Bounds on the lowest ²Σ⁺ and ⁴Σ⁺ levels of BeHe₂⁵⁺ (line with spacings R and 2R, R = 1 bohr)

Three electrons move in the continuum around fixed nuclei: He(1), He(2) and Be lie on a line in that order, with spacings R and 2R, where R = 1. In atomic units Ĥ = h₁ + h₂ + h₃ + 1/r₁₂ + 1/r₁₃ + 1/r₂₃, with h = −∇²/2 − 2/r_He(1) − 2/r_He(2) − 4/r_Be. Energies omit the nuclear repulsion, 4/1 + 8/2 + 8/3 ≈ 10.667. The point group is C∞v, of whose rotations about the z axis only multiples of 45° are used to sort the states. In each of the sectors ²Σ⁺ (totally symmetric) and ⁴Σ⁺, the levels are E₀ ≤ E₁ ≤ …, with each multiplet counted once. Enclose E₀.

Bounds are rounded outwards (lower ones and ρ down, upper ones up). Percentage gaps come from the printed numbers.

The simplest bound unites the centres. With the hydrogen-like g_A = −∇²/2 − 8/r_A, h = (1/4)g_He(1) + (1/4)g_He(2) + (1/2)g_Be, so dropping the repulsion and filling each g's shells gives at least −72 for doublets (1s² 2s) and −48 for quartets (1s 2s 2p). The states of h below −1.72 are counted by the eigenvalues above 1 of its Birman–Schwinger kernel. Expanding that in 1950 Sturmians, with a bound on the rest, shows that eigenvalue number 24 is at most 0.982, so there are only 23: 9×σ + 5×π + 2×δ. Gaussian orbitals |i⟩ approximate those, and 5×σ + 3×π more allow for correlation. Bounds on their residuals prove h ≥ Σ eᵢ|i⟩⟨i| − 1.72(1 − P), where P projects on all 34. These are the main ones used below, with their radius about the centre of charge, their mean inverse distance from each kind of centre (which shows where they sit) and their e:

orbital | √⟨r²⟩ | ⟨1/r_He(1)⟩ | ⟨1/r_He(2)⟩ | ⟨1/r_Be⟩ | e
1σ | 1.31 | 0.33 | 0.50 | 4.00 | −9.674
2σ | 1.28 | 1.40 | 1.95 | 0.46 | −6.131
3σ | 1.50 | 1.43 | 1.06 | 0.63 | −4.552
1π | 1.57 | 0.42 | 0.60 | 0.90 | −3.700
4σ | 1.6 | 0.85 | 1.11 | 0.86 | −3.547
5σ | 2.2 | 0.29 | 0.39 | 1.05 | −3.275
6σ | 2.2 | 0.64 | 0.63 | 0.49 | −2.620
1δ | 2.2 | 0.39 | 0.49 | 0.49 | −2.347

Without repulsion a configuration has its bare energy, the sum of its e. Bazley's projection restores part of the repulsion: by Cauchy–Schwarz, 1/r₁₂ is at least the operator that is (Q r₁₂ Q)⁻¹ on a set Q of orbital pairs and 0 elsewhere. One use of it is to split Ĥ into pairs, as half the sum of hᵢ + hⱼ + 2/rᵢⱼ. Each term is then above −14.923 (³Σ⁺) as a triplet and −15.297 (¹Σ⁺) as a singlet. That gives (3/4)(−14.923 − 15.297) ≥ −22.665 for doublets, which have on average 3/2 pairs of each kind, and (3/2)(−14.923) ≥ −22.385 for quartets, whose three pairs are all triplets. With the three projected repulsions kept together, a state with an electron outside P is only known to lie above the other two electrons' bound plus that electron's −1.72. That is a ceiling on the bounds, at −17.232 − 1.72 = −18.952 for doublets and −15.357 − 1.72 = −17.077 for quartets. With all pairs in Q, the sectors with the lowest bounds are:

sector | lowest configuration | bare | configurations | E₀ ≥
²Σ⁺ | (1σ)² 2σ | −9.674 − 9.674 − 6.131 = −25.479 | 1990 | −22.477
²Π | (1σ)² 1π | −9.674 − 9.674 − 3.700 = −23.048 | 2592 | −19.748
²Δ | (1σ)² 1δ | −9.674 − 9.674 − 2.347 = −21.695 | 1554 | ceiling
⁴Σ⁺ | 1σ 2σ 3σ | −9.674 − 6.131 − 4.552 = −20.357 | 826 | −18.663
⁴Π | 1σ 2σ 1π | −9.674 − 6.131 − 3.700 = −19.505 | 1208 | −17.818
⁴Δ | 1σ 2σ 1δ | −9.674 − 6.131 − 2.347 = −18.152 | 704 | ceiling

The next bare energies in ²Σ⁺ are (1σ)² 3σ at −23.900, (1σ)² 4σ at −22.895 and (1σ)² 5σ at −22.623. The next bare energies in ⁴Σ⁺ are 1σ 2σ 4σ at −19.352, 1σ 2σ 5σ at −19.080 and 1σ 2σ 6σ at −18.425. With Q limited to pairs of the lowest orbitals (21 s in all), the ceiling and the first two levels' bounds are:

orbitals | ²Σ⁺ ceiling | E₀ ≥ | E₁ ≥ | ⁴Σ⁺ ceiling | E₀ ≥ | E₁ ≥
2 | −19.243 | −22.801 | −22.076 | −17.099 | −19.932 | −18.927
3 | −19.234 | −22.772 | −21.103 | −17.084 | −18.912 | −18.813
5 | −19.232 | −22.769 | −21.100 | −17.084 | −18.912 | −18.813
7 | −19.183 | −22.717 | −21.043 | −17.081 | −18.726 | −17.982
12 | −19.171 | −22.703 | −21.027 | −17.081 | −18.718 | −17.755
23 | −19.160 | −22.690 | −21.005 | −17.080 | −18.700 | −17.735
28 | −19.070 | −22.595 | −20.900 | −17.078 | −18.675 | −17.688
34 | −18.952 | −22.477 | −20.781 | −17.077 | −18.663 | −17.666

For a normalized ψ of K symmetrized correlated Gaussians, λ = ⟨Ĥ⟩ is an upper bound and r = (Ĥ − λ)ψ is the residual. If λ < ρ ≤ E₁, then (Ĥ − E₀)(Ĥ − ρ) ≥ 0, which gives Temple's E₀ ≥ λ − ‖r‖²/(ρ − λ). Even with half its kinetic energy, h is certified to stay above −21. So with T the electrons' kinetic energy and any s > 0, Ĥ + c ≥ (T + s)/2 for c = 63 + s/2. Dividing the product by Ĥ + c discounts the residual's short wavelengths, and gives the weighted bound E₀ ≥ λ − μ(ρ + c)/(ρ − λ) for a certified μ ≥ 2⟨r|(T + s)⁻¹|r⟩. Both norms are rounded up far enough to cover the rounding of λ.

²Σ⁺ has ρ = −20.781, s = 20 and c = 73:

K | λ | ‖r‖² | μ | Temple's bound | weighted bound | seconds
4 | −21.861 | 88.6 | 0.396 | −103.9 | −41.008 | 0.1
8 | −22.099 | 68.3 | 0.201 | −74.0 | −30.063 | 0.3
16 | −22.202 | 45.8 | 0.0700 | −54.5 | −24.775 | 0.7
32 | −22.231 | 26.5 | 0.0185 | −40.6 | −22.898 | 1.9
64 | −22.239 | 12.7 | 0.00351 | −30.95 | −22.365 | 6.9
128 | −22.2406 | 5.44 | 0.000641 | −25.97 | −22.2636 | 25
256 | −22.24090 | 3.05 | 0.000113 | −24.34 | −22.24495 | 96

In the last row ρ − λ = 1.45990, so the weighted bound subtracts 0.000113·52.219/1.45990 ≤ 0.00405.

⁴Σ⁺ has ρ = −17.666, s = 20 and c = 73:

K | λ | ‖r‖² | μ | Temple's bound | weighted bound | seconds
4 | −18.114 | 83.3 | 0.633 | −204.1 | −96.298 | 0.2
8 | −18.406 | 55.1 | 0.253 | −92.9 | −37.325 | 0.3
16 | −18.542 | 37.1 | 0.102 | −60.9 | −24.985 | 0.8
32 | −18.601 | 25.6 | 0.0394 | −46.0 | −20.933 | 2.0
64 | −18.620 | 13.5 | 0.0117 | −32.8 | −19.299 | 6.9
128 | −18.625 | 7.32 | 0.00255 | −26.26 | −18.773 | 29
256 | −18.6268 | 3.70 | 0.000508 | −22.48 | −18.6561 | 110

In the last row ρ − λ = 0.9608, so the weighted bound subtracts 0.000508·55.334/0.9608 ≤ 0.0293.

Here are the lower bounds together. In brackets is each one's gap to the best upper bound, relative to the ionization energy (the ion's ground energy, from a separate trial function, less this level's upper bound: −17.006 + 22.240 = 5.234 for ²Σ⁺) and the mean electron repulsion (1.674 for ⁴Σ⁺).

method | ²Σ⁺ | ⁴Σ⁺
united centres | −72 (951%) | −48 (1755%)
bare | −25.479 (62%) | −20.357 (103%)
pairs | −22.665 (8.1%) | −22.385 (225%)
Bazley, 34 orbitals | −22.477 (4.5%) | −18.663 (2.2%)
Temple | −24.34 (40%) | −22.48 (230%)
weighted | −22.24495 (0.077%) | −18.6561 (1.8%)
E₀ ∈ | [−22.24495, −22.24090] | [−18.6561, −18.6268]

⁴Σ⁺ − ²Σ⁺ is in [3.58480, 3.61815], and the first row whose bound on ⁴Σ⁺ proves that order is "bare". Adding at least 10.666 for the centres puts ²Σ⁺ above −11.579, at least 4.018 above separated ground-state Be²⁺ + He⁺ + He²⁺ (at most −(4 − 5/16)² − 2 ≤ −15.597, by a screened 1s² trial function). Adding at least 10.666 for the centres puts ⁴Σ⁺ above −7.991, at least 4.009 above separated ground-state Be³⁺ + He⁺ + He⁺ (−8 − 2 − 2 = −12). The lowest doublet is ²Σ⁺, as the same methods give ²Π ≥ −19.748 and at least −18.952 in every other sector. The lowest quartet is ⁴Σ⁺, as the same methods give ⁴Π ≥ −17.818 and at least −17.077 in every other sector. The last trial functions have these means, which are not bounds (Σ runs over the electrons or their pairs, and equivalent centres are averaged):

state | kinetic energy | r₁₂ | Σ1/rᵢⱼ | Σ1/r_He(1) | Σ1/r_He(2) | Σ1/r_Be
²Σ⁺ | 16.053 | 1.86 | 3.046 | 2.238 | 2.844 | 7.794
⁴Σ⁺ | 13.033 | 2.14 | 1.674 | 3.235 | 3.435 | 4.999